The scattering length of the potential e^(−r) + 2e^(−2r) in the s wave, bounded by its Born series

In the continuum in three dimensions, H = −∇² + g v(r) (ħ = 1, mass ½), with v(r) = e^(−r) + 2e^(−2r). At zero energy and ℓ = 0 the radial function R approaches 1 − a/r. How tightly do N Born terms confine a at g = −0.91 and g = 25, and what changes with v multiplied by e^(−r)?

Bounds are rounded outwards (lower ones down, upper ones up), as is the limit on the eigenvalues x, but coefficients in formulas go to the nearest. Percentages, except shares of μ, come from the printed numbers.

Expand r R = Σ(−g)ⁿfₙ from the free solution f₀ = r. Later orders are bounded and solve −fₙ₊₁″ = v fₙ with fₙ₊₁(0) = 0. Then a = m₀g − m₁g² + m₂g³ − …, with mₙ = fₙ₊₁(∞).

v f₀ = r e^(−r) + 2r e^(−2r)
f₁ = 5/2 − (2 + r)e^(−r) − (1/2 + r/2)e^(−2r)
m₀ = 5/2 = 2.5
v f₁ = 5e^(−r)/2 + (3 − r)e^(−2r) − (9/2 + 5r/2)e^(−3r) − (1 + r)e^(−4r)
f₂ = 1919/864 − 5e^(−r)/2 − (1/2 − r/4)e^(−2r) + (37/54 + 5r/18)e^(−3r) + (3/32 + r/16)e^(−4r)
m₁ = 1919/864 ≈ 2.221065
v f₂ = 1919e^(−r)/864 + 839e^(−2r)/432 − (11/2 − r/4)e^(−3r) − (17/54 − 7r/9)e^(−4r) + (1265/864 + 89r/144)e^(−5r) + (3/16 + r/8)e^(−6r)
f₃ = 236893/108000 − 1919e^(−r)/864 − 839e^(−2r)/1728 + (16/27 − r/36)e^(−3r) − (1/216 + 7r/144)e^(−4r) − (7393/108000 + 89r/3600)e^(−5r) − (11/1728 + r/288)e^(−6r)
m₂ = 236893/108000 ≈ 2.193454
m₃ ≈ 2.201683, m₄ ≈ 2.216633, m₅ ≈ 2.233021, m₆ ≈ 2.249804

These are moments of a positive measure μ on the eigenvalues x of the Birman–Schwinger kernel K = √v (−∇²)⁻¹ √v, and a = ∫ g dμ/(1 + gx). Here Tr K = 3/2 = 1.5 and Tr K² = 77/72 ≈ 1.0694, which exceeds each x², so 0 < x < 1/0.96. For g > −0.96, Jensen's inequality for dμ shows that (5g/2)/(1 + 1919g/2160) is below a for repulsion and above it for attraction. For x dμ it gives a ≤ 5g/2 − (1919g²/864)/(1 + 236893g/239875). For (1 − 0.96x)dμ, whose mean is (m₁ − 0.96m₂)/(m₀ − 0.96m₁) = 311443/993000, it gives a ≥ 0.526218g/(1 + 311443g/993000) + 1.97378g/(1 + 25g/24). With m₀m₂ − m₁² = 10273751/18662400, m₀m₃ − m₁m₂ ≈ 0.63240 and m₁m₃ − m₂² ≈ 0.078841, the two-point Gauss rule sharpens the first formula to (5g/2 + 0.650863g²)/(1 + 1.14877g + 0.143216g²). Decimals are shown rounded, while these formulas, the Born sums and the bounds use unrounded ones. The tables use such rules for N moments, fixing nodes at the ends of the range as needed (Radau, Lobatto), and gaps are relative to a as found by direct integration.

At g = −0.91 the sector has no bound state, since 0.91 < 0.96:
N | Born sum | lower | upper | gap
1 | −2.275 | −43.7 | −2.2 | 174%
2 | −4.114 | −37.6 | −11.8 | 108%
3 | −5.767 | −35.2 | −20.4 | 62%
4 | −7.277 | −32.9 | −23.71 | 38%
5 | −8.660 | −26.4 | −23.900 | 10%
6 | −9.928 | −24.12 | −23.91296 | 0.87%
7 | −11.09 | −23.9185 | −23.9132611 | 0.022%
Direct integration (uncertified) gives −23.9132705, so the four-term sum misses by 70% and the Gauss rule by 0.85%.

At g = 25 the series diverges, its radius being below m₀/m₁ ≈ 1.126:
N | Born sum | lower | upper | gap
1 | 62.50 | 2.31 | 62.5 | 1370%
2 | −1326 | 2.69 | 11.17 | 193%
3 | 32950 | 3.31 | 8.47 | 118%
4 | −827100 | 3.93 | 7.38 | 79%
5 | 2.082×10⁷ | 3.97 | 4.80 | 19%
6 | −5.244×10⁸ | 4.316 | 4.76 | 10%
7 | 1.321×10¹⁰ | 4.321 | 4.420 | 2.3%
Direct integration (uncertified) gives 4.386, so the upper bound has 87% of the slack at N = 4.

With v multiplied by e^(−r):
v f₀ = r e^(−2r) + 2r e^(−3r)
f₁ = 43/108 − (1/4 + r/4)e^(−2r) − (4/27 + 2r/9)e^(−3r)
m₀ = 43/108 ≈ 0.3981481
v f₁ = 43e^(−2r)/108 + 43e^(−3r)/54 − (1/4 + r/4)e^(−4r) − (35/54 + 13r/18)e^(−5r) − (8/27 + 4r/9)e^(−6r)
f₂ = 446147/3888000 − 43e^(−2r)/432 − 43e^(−3r)/486 + (3/128 + r/64)e^(−4r) + (253/6750 + 13r/450)e^(−5r) + (1/81 + r/81)e^(−6r)
m₁ = 446147/3888000 ≈ 0.1147497
m₂ ≈ 0.03642748, m₃ ≈ 0.01172650
Now Tr K = 17/36 ≈ 0.47222 and Tr K² = 7081/64800 ≈ 0.10927, so 0 < x < 1/3. For g > −3, 0.0774754g/(1 + 0.101436g) + 0.320673g/(1 + g/3) ≤ a ≤ 43g/108 − 0.114750g²/(1 + 0.317452g). At g = −0.91 that is −0.49655 ≤ a ≤ −0.49594, around the integrated −0.4961752, a gap of 0.12% instead of 62%. The Gauss rule (43g/108 + 0.0309287g²)/(1 + 0.365890g + 0.0139604g²) gives a ≤ −0.4961721. Numerically, the largest x is 1/3.097 instead of 1/0.9925, and its share of μ 87% instead of 86%.